Relaxation rate of a birth–death process with mate-limited reproduction

A count n = 0, 1, 2, … rises by one at rate b(n) = 10/(n + 1) + 3n²/(n + 1) (self-repressed production + mate-limited reproduction) and falls by one at rate d(n) = 0.1n(n − 1)(n − 2) + 0.25n(n + 2) (three-body loss + recombination with an excess partner). Bound the generator's gap Δ, with no cut-off on n.

Bounds are rounded outwards (lower ones down, upper ones up), and the constant B in Hardy's inequality is rounded up. Percentages come from the printed bounds.

For any observable f, the differences f(n+1) − f(n) decay under a tridiagonal matrix whose row n is −d(n), a(n) = b(n) + d(n+1), −b(n+1). Constants drop out, so its lowest level is Δ. A positive trial vector with successive ratios v(n) gives Chen's Barta-type bound Δ ≥ inf κ(n), κ = a(n) − d(n)/v(n−1) − b(n+1)v(n).
With v = 1, κ = (6n⁴ + 22n³ − 21n² − 127n + 170)/[20(n + 1)(n + 2)], and runs 4.25, 5/12, 13/30, 1.7, 227/60, 551/84, …. Its least value is at n = 1, so Δ ≥ 5/12.

From π(n+1)/π(n) = b(n)/d(n+1), the equilibrium π runs 0.0030, 0.039, 0.128, 0.216, 0.238, 0.187, 0.111, 0.051, 0.019, 0.0055, …, with median 4. Hardy's inequality gives Δ ≥ 1/(4B), where B is the largest product of a tail's probability and the resistance Σ1/(πb) between it and the median. From the unrounded π, the largest on each side are 0.171 × 1.56 for n ≤ 2 and 0.187 × 0.739 for n ≥ 6. So Δ ≥ 1/(4 × 0.267) ≥ 0.936.

To force κ ≥ x, take p(n) = b(n+1)v(n) from the pivots p(n) = a(n) − x − b(n)d(n)/p(n−1). Long values of b, d and a are shown to five digits, but used unrounded:
n | b | d | a | p at x = 3.23, rounded down | at 3.25, up
0 | 10 | 0 | 10.75 | 7.52 | 7.5
1 | 6.5 | 0.75 | 8.5 | 4.62 | 4.6
2 | 22/3 | 2 | 701/60 | 5.27 | 5.25
3 | 9.25 | 4.35 | 17.65 | 6.78 | 6.74
4 | 11.6 | 8.4 | 26.35 | 8.74 | 8.65
5 | 85/6 | 14.75 | 229/6 | 11 | 10.8
6 | 118/7 | 24 | 1501/28 | 13.5 | 12.9
7 | 19.625 | 36.75 | 73.225 | 16.5 | 14.1
8 | 202/9 | 53.6 | 97.594 | 21.4 | 9.03
9 | 25.3 | 75.15 | 127.3 | 35.2 | −86.5
10 | 310/11 | 102 | 7169/44 | – | –
As p(9) ≥ b(10), continue with v = 1. Then κ(10 + j) − 3.23 ≥ (15j⁴ + 655j³ + 10436j² + 71418j + 175682)/[50(j + 11)(j + 12)] ≥ 0, so Δ ≥ 3.23. The pivot −86.5 shows that a finite block has a level at or below 3.25, so Δ ≤ 3.25.

The same two tests, with x optimized:
pivots kept | tail v | Δ ≥ | Δ ≤ | width over the best upper bound | seconds
2 | 1 | 0.433 | 7.15 | 207% | 0.1
4 | 1 | 1.20 | 4.35 | 97% | 0.1
6 | 1 | 2.85 | 3.50 | 20% | 0.1
7 | 1 | 3.13 | 3.338 | 6.4% | 0.1
9 | 1 | 3.2351 | 3.2482 | 0.40% | 0.1
11 | 1 | 3.23978 | 3.24025 | 0.015% | 0.1
13 | 1 | 3.23991 | 3.23992 | <0.001% | 0.1

So 3.23991 ≤ Δ ≤ 3.23992, a width of under 0.001% of the upper bound. Hardy reaches 29% of that bound, and v = 1 reaches 13%. The test function n has ⟨b⟩/Var n ≈ 12.11/2.718, about 1.38 times that bound (uncertified).